Bounds on ground-state correlations in the spinless model with two repulsions on the rectangular lattice at n = 1/2

Spinless fermions move on an infinite two-dimensional lattice. The bond vectors, in the lattice basis, are of three types:
  α (chains): (1,0), with t = 1, V = 2
  β (between chains): (0,1), with t = 0.5, V = 1
  γ (farther pairs): (1,1), (1,−1), with t = 0, V = 0.5
Each site has eight bonds.

  H = Σ_bonds [−t T_ij + V q_i q_j],

with T_ij = c†_i c_j + h.c. and q_i = n_i − ½. There are n = 1/2 fermions per site, and e is the ground-state energy per site. What can be proved about ⟨q(00) q(10)⟩ and ⟨T(00,01)⟩ and about other local means, in any ground state averaged over the translations and point symmetries of H? Sites are named by position, so 10 is the site at (1,0).

Bounds and proved ranges are rounded outwards (lower ends down, upper ends up). Percentages and ratios come from the printed numbers.

Averaging also over the particle–hole symmetry changes none of the means bounded here. The state's expectation values (moments) have the given density, and obey four more kinds of constraint. Minimizing and maximizing a mean over all symmetric moments that do so is a semidefinite program, whose dual certifies the range.

Positivity: ⟨O†O⟩ ≥ 0 for every O on one bond, and for all linear combinations of the following. Operators are taken from windows: those of radius 0 to 3, counted in bonds, around the sites 00 10 hold 2, 12, 30 and 56 sites. The largest supplies c_i. That of radius 1 supplies n_i; c†_i c_j; c_i c_j; q_i c_j; q_i c_l. Here a pair i, j is a bond; l is two bonds from i. Adjoints are included. Positivity is also imposed for all O on the sites 00 01 10 11 20 21. These involve 587 moments and give e ≥ −0.9673.

Energy: a ground state lies below every trial state. Uncorrelated sites, filled at random, have energy 0. A Hartree–Fock state in a doubled cell (densities that differ by up to 0.53 on equivalent sites) gives e ≤ −0.8956. Separate strips holding 13/16 of the bonds, in matrix-product states of bond dimension 120, give e ≤ −0.9044. So the moments' energy is held below −0.9044.

Stationarity: ⟨[H, O]⟩ = 0 for every number-conserving O. A search among O of low degree gave six independent equations with no new moments, raising the bound to −0.9658.

Stability: the state is a ground state of H − μN for some chemical potential μ, so ⟨O†[H − μN, O]⟩ ≥ 0. This is imposed for linear combinations of one-site operators from the window of radius 1. Particle–hole symmetry allows μ = 0, so they may add or remove particles. For Hermitian O it is the sum rule ⟨[O, [H, O]]⟩ ≥ 0:
  O = q(00) gives ⟨T(00,01)⟩ + 2⟨T(00,10)⟩ ≥ 0.

The table has the proved ranges as constraints are added, and then as some are weakened again.
constraints | ⟨q(00) q(10)⟩ | ⟨T(00,01)⟩ | seconds
single bonds and energy | −0.250 to 0.149 | −1.000 to 1.000 | <0.1
positivity and energy | −0.208 to −0.089 | −0.055 to 0.320 | 5
+ stationarity | −0.183 to −0.090 | −0.053 to 0.314 | 4
+ stability | −0.183 to −0.090 | −0.053 to 0.314 | 4
all four, with the mean-field ceiling −0.8956 | −0.186 to −0.084 | −0.065 to 0.330 | 4
no energy ceiling | −0.247 to 0.027 | −0.139 to 0.614 | 4
no energy ceiling and no stability | −0.249 to 0.250 | −0.652 to 0.651 | 3
For ⟨q(00) q(10)⟩, stationarity narrows the range by 22%. With no ceiling it is 2.9 times as wide, and there stability cuts 45% of the range. For ⟨T(00,01)⟩, stationarity narrows the range by 2.1%. With no ceiling it is 2.1 times as wide, and there stability cuts 42% of the range.

With all constraints, the proved ranges are these, beside uncertified values.
mean | bonds apart | proved range | best trial state | mean field
⟨T(00,01)⟩ | 1 | −0.053 to 0.314 | 0.086 | 0.127
⟨T(00,10)⟩ | 1 | 0.417 to 0.647 | 0.563 | 0.540
⟨T(00,12)⟩ | 2 | −0.131 to 0.088 | −0.005 | −0.012
⟨T(00,21)⟩ | 2 | −0.209 to 0.071 | −0.062 | −0.077
⟨q(00) q(10)⟩ | 1 | −0.183 to −0.090 | −0.146 | −0.144
⟨q(00) q(11)⟩ | 1 | −0.095 to 0.117 | 0.032 | 0.070
⟨q(00) q(01)⟩ | 1 | −0.131 to 0.091 | −0.039 | −0.075
⟨q(00) q(20)⟩ | 2 | −0.030 to 0.133 | 0.064 | 0.067
⟨q(00) q(22)⟩ | 2 | −0.155 to 0.157 | 0.020 | 0.071
⟨q(00) q(21)⟩ | 2 | −0.125 to 0.105 | −0.032 | −0.072
⟨q(00) q(12)⟩ | 2 | −0.146 to 0.144 | −0.020 | −0.071
⟨q(00) q(02)⟩ | 2 | −0.153 to 0.158 | 0.020 | 0.071

The ranges exclude none of the mean-field values. The energy itself is known to 6.8% of the 0.9044 gained over the uncorrelated sites: −0.9658 ≤ e ≤ −0.9044.